Anticommutation bounds for Ising bonds with mixed axes in a field on a 6-site fragment of the face-centred cubic lattice

With Pauli matrices X, Y, Z on 6 sites, H is the sum of
XᵢXⱼ on i–j = 1–4, 2–4, 3–4, 4–6
ZᵢZⱼ on i–j = 1–2, 1–3, 2–6, 3–6, 4–5
−2Zᵢ on every site
Bound its lowest eigenvalue E₀.

Bounds, including those on the stars' eigenvalues, are rounded outwards (lower ones down, upper ones up). Percentages come from the printed bounds.

The 15 terms alone give E₀ ≥ −9×1 − 6×2 = −21. If strings P anticommute in pairs, (Σ cP)² = Σ c². Split H into such groups, and add up their minima:
  X₁X₄ − 2Z₁ ≥ −√5
  X₂X₄ − 2Z₂ ≥ −√5
  X₃X₄ − 2Z₃ ≥ −√5
  X₄X₆ − 2Z₆ ≥ −√5
  the 7 terms left, one by one, ≥ −9
So E₀ ≥ −4×√5 − 5×1 − 2×2 ≥ −17.945.

Halving some terms between two groups does better:
  0.5X₁X₄ + Z₄Z₅ ≥ −√1.25
  0.5X₁X₄ − 2Z₁ ≥ −√4.25
  0.5X₂X₄ + Z₁Z₂ ≥ −√1.25
  0.5X₂X₄ − 2Z₂ ≥ −√4.25
  0.5X₃X₄ + Z₃Z₆ ≥ −√1.25
  0.5X₃X₄ − 2Z₃ ≥ −√4.25
  0.5X₄X₆ − 2Z₄ ≥ −√4.25
  0.5X₄X₆ − 2Z₆ ≥ −√4.25
  Z₁Z₃ ≥ −1
  Z₂Z₆ ≥ −1
  −2Z₅ ≥ −2
So E₀ ≥ −3×√1.25 − 5×√4.25 − 2×1 − 2 ≥ −17.662.

Or split H into stars, each with the field on a site and half of each of its bonds. Their lowest eigenvalues are at least −3.042 for {1,2,3,6}, −3.202 for {4} and −2.5 for {5}, so E₀ ≥ −17.87.

From above, take a stabilizer state with Z₁ = Z₅ = Z₆ = +1 and X₂X₄ = X₃X₄ = −1. The other 10 terms average 0, as each anticommutes with one of these (X₁X₄ with Z₁, X₄X₆ with Z₆, Z₁Z₂ with X₂X₄, Z₁Z₃ with X₃X₄, Z₂Z₆ with X₂X₄, Z₃Z₆ with X₃X₄, Z₄Z₅ with X₂X₄, Z₂ with X₂X₄, …). So E₀ ≤ −3×2 − 2×1 = −8.

Diagonalization certifies −9.07646 ≤ E₀ ≤ −9.07645. Relative to that upper bound, the groups are 95% off, the stars 96.9% and the stabilizer state 12%. A moment bound minimizes ⟨H⟩ requiring only ⟨O†O⟩ ≥ 0, for O in the span of 1 and:
  the 18 single Paulis (14 moments after symmetry): E₀ ≥ −12.088, 33% off
  the 15 terms, knowing only which anticommute (Lovász): E₀ ≥ −17.525, 93% off
  the terms, with their true products (21 moments): E₀ ≥ −9.617, 6.0% off
  + all strings on a site or bond (64 moments): E₀ ≥ −9.07646, <0.001% off
  + products of touching terms (74 moments, 0.1 s): E₀ ≥ −9.07646, <0.001% off
  + products of any two terms (102 moments, 0.2 s): E₀ ≥ −9.07646, <0.001% off

Uncertified means of each type of term:
term | Lovász | last relaxation | a ground state
XX | −0.258 | −0.745 | −0.745
ZZ | −0.966 | 0.124 | 0.124
Z | 0.972 | 0.560 | 0.560